Stability against breakup of charges (+3, +3, −2, −4) of masses (3, 3, 1.5, 1) in a plane

Four point charges move in a continuous plane, with H = Σ pᵢ²/2mᵢ + Σᵢ<ⱼ qᵢqⱼ/rᵢⱼ and ħ = 1. Particles 1 to 4 have charges +3, +3, −2, −4 and masses 3, 3, 1.5, 1. E is the bottom of the spectrum, at zero total momentum, with identical particles symmetric in space. Labels such as 13 name groups of particles. Is there a bound state, and by how much?

All bounds are rounded outwards (lower ones down, upper ones up). Percentages come from the printed numbers and, except the first trial function's, are rounded down.

By the HVZ theorem the continuum starts at the lowest breakup into two fragments. A trial energy proves binding only against lower bounds on those. A fragment with no attraction counts as 0, and a pair with attraction −g/r and ν = 1/mᵢ + 1/mⱼ has −2g²/ν. Triples are bounded below by a verified local energy (Barta) or by their pairs. Upper bounds come from Gaussians or from their own breakups. Rounded outwards:
13, 23: g = 6, ν = 1, energy −72
14, 24: g = 12, ν = 4/3, energy −216
123: [−72.19, −72.00], not shown to be below its pair 13
124: [−291.14, −289.00], at least 33% below its pair 14
134, 234: [−216.38, −216.00], not shown to be below its pair 14

The breakups, up to symmetry, are:
fragments | their charges | energy
124 + 3 | +2, −2 | [−291.14, −289.00]
13 + 24 | +1, −1 | −288
134 + 2 | −3, +3 | [−216.38, −216.00]
123 + 4 | +4, −4 | [−72.19, −72.00]
12 + 34 | +6, −6 | 0
The lowest is 124 + 3. If the lowest breakup has oppositely charged fragments, their 1/r tail binds them. Here every breakup is of that type. So the system is bound whatever a trial function gives.

A first trial function is exp(−Σ aᵢⱼrᵢⱼ²), with a₁₃ = a₂₃ = 20, a₁₄ = a₂₄ = 66 and the rest zero. Its kinetic energy is Σaν ≈ (2 × 20 × 1 + 2 × 66 × 4/3) ≈ 216. Each ⟨1/r⟩ is √(2π/Ω), where Ω is the pair's resistance in a network of conductances aᵢⱼ: Ω₁₂ = 0.02326, Ω₁₃ = Ω₂₃ = 0.03081, Ω₁₄ = Ω₂₄ = 0.01339, Ω₃₄ = 0.03258. The potential energy is 9 × 16.44 − 12 × 14.28 − 24 × 21.66 + 8 × 13.89 ≈ −432. The total, about −216, is 26% short of −291.14.

Sums of such Gaussians, symmetrized and with every aᵢⱼ locally optimized as a random search adds terms, under a growing cap on their widths, give in ball arithmetic the upper bounds U. Margins are relative, and rounded down.
Gaussians | U | margin below −291.14 | below −289.00 (no proof) | seconds
1 | −258 | −11.4% | −10.8% | 0.02
3 | −310 | 6.47% | 7.26% | 0.07
8 | −333 | 14.3% | 15.2% | 0.3
20 | −339.68 | 16.6% | 17.5% | 1.0
60 | −341.03 | 17.1% | 18.0% | 2.8
200 | −341.13 | 17.1% | 18.0% | 11

U first passes −291.14 with three Gaussians. The system is bound, by at least 49.9. A separate splitting of H into triples gives E ≥ −385.6, so the binding energy is at most 96.6.

In the last trial state (⟨1/r⟩ is rounded so as to raise the energy, and ⟨r⟩ is uncertified):
pairs | qᵢqⱼ | ⟨1/r⟩ | ⟨r⟩ | ⟨r⟩ of the pair alone
12 | +9 | 15.741 | 0.0932 | –
13, 23 | −6 | 18.709 | 0.104 | 0.0833
14, 24 | −12 | 29.381 | 0.0709 | 0.0556
34 | +8 | 13.217 | 0.120 | –